A one-particle bond with moving nuclei: masses 2000, 1000 and 1 and charges 0.8, 0.8 and −1

In the 3D continuum (ħ = 1), three particles with masses 2000, 1000 and 1 and charges 0.8, 0.8 and −1 have
H = p₁²/4000 + p₂²/2000 + p₃²/2 + 0.64/r₁₂ − 0.8/r₁₃ − 0.8/r₂₃.
E is the bottom of the spectrum at zero total momentum.

Final and intermediate bounds are rounded outwards (lower ones down, upper ones up) unless uncertified, with their coefficients and those of P rounded in the safe direction. Gaps come from the printed bounds.

1. Trial states. Any state's mean energy bounds E from above. With R = r₁₂, take ψ² = Rⁿ exp(−r₁₃ − r₂₃ − (b − 1)R). Integrating out particle 3 leaves R the weight (3 + 3R + R²)Rⁿ⁺²e^(−bR), and a factor 1/r₁₃ replaces the bracket by 3 + 3R. Below, the integrals are in units of n!/bⁿ⁺¹. By parts, ψ = e^(−F) has ⟨pᵢ²⟩ = ⟨∇ᵢ²F⟩/2. With ⟨1/r₂₃⟩ = ⟨1/r₁₃⟩, that gives ⟨p₃²⟩ = ⟨1/r₁₃⟩ and ⟨p₁²⟩ = ⟨p₂²⟩ = ⟨2/r₁₃ + 2(b − 1)/R − n/R²⟩/4. The kinetic energy is T = 0.500375⟨1/r₁₃⟩ + (2(b − 1)⟨1/R⟩ − n⟨1/R²⟩)/(16000/3), and the net attraction is V = 1.6⟨1/r₁₃⟩ − 0.64⟨1/R⟩. The best dilation gives −V²/(4T). A scan up to n = 24 suggests the last of these:
n = 0, b = 1.3: the norm is 6/1.3² + 18/1.3³ + 24/1.3⁴ ≈ 20.1464, and ⟨1/r₁₃⟩ ≈ (6/1.3² + 18/1.3³)/20.1464 ≈ 0.58290 and ⟨1/R⟩ ≈ (3/1.3 + 6/1.3² + 6/1.3³)/20.1464 ≈ 0.42633.
So T ≤ 0.29172, V ≥ 0.65978 and E ≤ −0.65978²/(4·0.29172) ≤ −0.3730.
n = 8, b = 5: the norm is 270/5² + 2970/5³ + 11880/5⁴ = 53.568, and ⟨1/r₁₃⟩ ≈ (270/5² + 2970/5³)/53.568 ≈ 0.64516, ⟨1/R⟩ ≈ (27/5 + 270/5² + 990/5³)/53.568 ≈ 0.45027 and ⟨1/R²⟩ ≈ (3 + 27/5 + 90/5²)/53.568 ≈ 0.22401.
So T ≤ 0.32317, V ≥ 0.74408 and E ≤ −0.74408²/(4·0.32317) ≤ −0.4283.
n = 24, b = 12.4: the norm is 1950/12.4² + 52650/12.4³ + 491400/12.4⁴ ≈ 61.0813, and ⟨1/r₁₃⟩ ≈ (1950/12.4² + 52650/12.4³)/61.0813 ≈ 0.65972, ⟨1/R⟩ ≈ (75/12.4 + 1950/12.4² + 17550/12.4³)/61.0813 ≈ 0.45735 and ⟨1/R²⟩ ≈ (3 + 75/12.4 + 650/12.4²)/61.0813 ≈ 0.21735.
So T ≤ 0.33109, V ≥ 0.76284 and E ≤ −0.76284²/(4·0.33109) ≤ −0.4394.

2. Fixed nuclei, from below. Dropping p₁² and p₂² can only lower E (Brattsev and Epstein). With r₁ and r₂ for r₁₃ and r₂₃, in units of length 5/4, E is at least 0.64 times the least value of ε + 0.8/R, where ε is the lowest level of h = −∇²/2 − 1/r₁ − 1/r₂ with centres R apart. Put ξ = (r₁ + r₂)/R, η = (r₂ − r₁)/R, x = η² and ψ = (ξ + c)^σ·e^(−pξ)P(x), with σ = 2R/(2p) − 1. Then hψ/ψ + 2p²/R² = (GP/P − f)/(2r₁r₂), where y = 1/(ξ + c),
f = σ[2pc + σ + 1 − 2(p(c² − 1) + cσ)y + (σ − 1)(c² − 1)y²] and GP = (1 − x)(p²P − 2P′ − 4xP″) + 4xP′.
By Barta's inequality, P > 0 and GP ≥ P·max f prove that h is at least −2p²/R². P comes from the power series, and a polynomial is nonnegative on [0, 1] if its coefficients' running sums are.
R = 0.98, p = 0.842: σ = 1.96/1.684 − 1 ≈ 0.16390, and c = 0.926 gives f ≤ 0.4464 − 0.0104y + 0.0196y² ≤ 0.4464 for 0 < y ≤ 1/1.926. P = 1 + 0.13x has GP − 0.4464P = 0.002564 + 0.10516932x − 0.09216532x² ≥ 0. So R²ε ≥ −1.417928.
R = 2.5, p = 1.77: σ = 5/3.54 − 1 ≈ 0.41243, and c = 0.9 gives f ≤ 1.897 − 0.028y + 0.047y² ≤ 1.897 for 0 < y ≤ 1/1.9. P = 1 + 0.617x + 0.111x² has GP − 1.897P = 0.0019 − 0.0003497x + 0.4241856x² − 0.3477519x³ ≥ 0. So R²ε ≥ −6.2658.
R = 4.5, p = 2.78: σ = 9/5.56 − 1 ≈ 0.61871, and c = 0.9 gives f ≤ 4.098 − 0.035y + 0.045y² ≤ 4.098 for 0 < y ≤ 1/1.9. P = 1 + 1.81x + 0.8x² + 0.16x³ has GP − 4.098P = 0.0104 + 0.102624x + 0.115916x² + 1.118144x³ − 1.236544x⁴ ≥ 0. So R²ε ≥ −15.4568.

3. Between those distances. R²ε is concave, since in units of R the operator R²h is linear in R. So it lies above its chords, and for U = ε + 0.8/R:
R ≤ 0.64: the united atom gives R²ε ≥ −2R², and U ≥ −0.75.
0.64 to 0.98: R²ε ≥ 0.307 − 1.761R, so U ≥ 0.307/R² − 0.961/R ≥ −0.753, with the minimum at R = 0.64.
0.98 to 2.5: R²ε ≥ 1.708 − 3.190R, so U ≥ 1.708/R² − 2.39/R ≥ −0.837, with the minimum at R ≈ 1.43.
2.5 to 4.5: R²ε ≥ 5.224 − 4.596R, so U ≥ 5.224/R² − 3.796/R ≥ −0.690, with the minimum at R ≈ 2.75.
R ≥ 4.5: ε rises with R (Lieb and Simon), so U ≥ −15.4568/4.5² ≥ −0.764.
So E ≥ −0.64·0.837 ≥ −0.5357.

Result: −0.5357 ≤ E ≤ −0.4394. The gap is 21.9% of the trial state's total binding, 0.4394. The continuum starts with the atom of particles 1 and 3, at −(2000/2001)·0.8²/2 = −640/2001. So the system is bound by at least 0.1195, against 0.0531 from n = 0. The exact fixed-nucleus curve, which guided each R and p, would give −0.458 as the lower bound (uncertified).

Second case. Three particles with masses 2000, 1000 and 1 and charges 0.9, 0.9 and −1 have
H = p₁²/4000 + p₂²/2000 + p₃²/2 + 0.81/r₁₂ − 0.9/r₁₃ − 0.9/r₂₃.

1. Trial states. The kinetic energy is T = 0.500375⟨1/r₁₃⟩ + (2(b − 1)⟨1/R⟩ − n⟨1/R²⟩)/(16000/3), and the net attraction is V = 1.8⟨1/r₁₃⟩ − 0.81⟨1/R⟩. The best dilation gives −V²/(4T). A scan up to n = 24 suggests the last of these:
n = 0, b = 1.2: the norm is 6/1.2² + 18/1.2³ + 24/1.2⁴ ≈ 26.1574, and ⟨1/r₁₃⟩ ≈ (6/1.2² + 18/1.2³)/26.1574 ≈ 0.55752 and ⟨1/R⟩ ≈ (3/1.2 + 6/1.2² + 6/1.2³)/26.1574 ≈ 0.38761.
So T ≤ 0.27900, V ≥ 0.68957 and E ≤ −0.68957²/(4·0.27900) ≤ −0.4260.
n = 8, b = 4.7: the norm is 270/4.7² + 2970/4.7³ + 11880/4.7⁴ ≈ 65.17496, and ⟨1/r₁₃⟩ ≈ (270/4.7² + 2970/4.7³)/65.17496 ≈ 0.626454, ⟨1/R⟩ ≈ (27/4.7 + 270/4.7² + 990/4.7³)/65.17496 ≈ 0.421985 and ⟨1/R²⟩ ≈ (3 + 27/4.7 + 90/4.7²)/65.17496 ≈ 0.196685.
So T ≤ 0.31376, V ≥ 0.78580 and E ≤ −0.78580²/(4·0.31376) ≤ −0.4920.
n = 24, b = 11.5: the norm is 1950/11.5² + 52650/11.5³ + 491400/11.5⁴ ≈ 77.4590, and ⟨1/r₁₃⟩ ≈ (1950/11.5² + 52650/11.5³)/77.4590 ≈ 0.63728, ⟨1/R⟩ ≈ (75/11.5 + 1950/11.5² + 17550/11.5³)/77.4590 ≈ 0.42353 and ⟨1/R²⟩ ≈ (3 + 75/11.5 + 650/11.5²)/77.4590 ≈ 0.18638.
So T ≤ 0.31971, V ≥ 0.80404 and E ≤ −0.80404²/(4·0.31971) ≤ −0.5055.

2. Fixed nuclei, from below. With r₁ and r₂ for r₁₃ and r₂₃, in units of length 10/9, E is at least 0.81 times the least value of ε + 0.9/R, where ε is the lowest level of h = −∇²/2 − 1/r₁ − 1/r₂ with centres R apart.
R = 1.3, p = 1.07: σ = 2.6/2.14 − 1 ≈ 0.21495, and c = 0.9 gives f ≤ 0.676 + 0.005y + 0.033y² ≤ 0.688 for 0 < y ≤ 1/1.9. P = 1 + 0.22x has GP − 0.688P = 0.0169 + 0.275618x − 0.251878x² ≥ 0. So R²ε ≥ −2.2898.
R = 2.8, p = 1.93: σ = 5.6/3.86 − 1 ≈ 0.45078, and c = 0.9 gives f ≤ 2.220 − 0.035y + 0.048y² ≤ 2.22 for 0 < y ≤ 1/1.9. P = 1 + 0.752x + 0.159x² has GP − 2.22P = 0.0009 + 0.0107848x + 0.6181543x² − 0.5922591x³ ≥ 0. So R²ε ≥ −7.4498.
R = 6.5, p = 3.75: σ = 13/7.5 − 1 ≈ 0.73333, and c = 0.9 gives f ≤ 6.222 + 0.077y + 0.038y² ≤ 6.274 for 0 < y ≤ 1/1.9. P = 1 + 3.89x + 3.29x² + 1.22x³ + 0.26x⁴ has GP − 6.274P = 0.0085 + 0.094765x + 0.12104x² − 0.083655x³ + 3.58876x⁴ − 3.65625x⁵ ≥ 0. So R²ε ≥ −28.125.

3. Between those distances. R²ε is concave, since in units of R the operator R²h is linear in R. So it lies above its chords, and for U = ε + 0.9/R:
R ≤ 0.68: the united atom gives R²ε ≥ −2R², and U ≥ −0.677.
0.68 to 1.3: R²ε ≥ 0.572 − 2.202R, so U ≥ 0.572/R² − 1.302/R ≥ −0.741, with the minimum at R ≈ 0.879.
1.3 to 2.8: R²ε ≥ 2.182 − 3.44R, so U ≥ 2.182/R² − 2.54/R ≥ −0.740, with the minimum at R ≈ 1.72.
2.8 to 6.5: R²ε ≥ 8.196 − 5.588R, so U ≥ 8.196/R² − 4.688/R ≥ −0.671, with the minimum at R ≈ 3.50.
R ≥ 6.5: ε rises with R (Lieb and Simon), so U ≥ −28.125/6.5² ≥ −0.666.
So E ≥ −0.81·0.741 ≥ −0.6003.

Result: −0.6003 ≤ E ≤ −0.5055. The gap is 18.8% of the trial state's total binding, 0.5055. The continuum starts with the atom of particles 1 and 3, at −(2000/2001)·0.9²/2 = −270/667. So the system is bound by at least 0.1007, against 0.0212 from n = 0. The exact fixed-nucleus curve would give −0.531 as the lower bound (uncertified).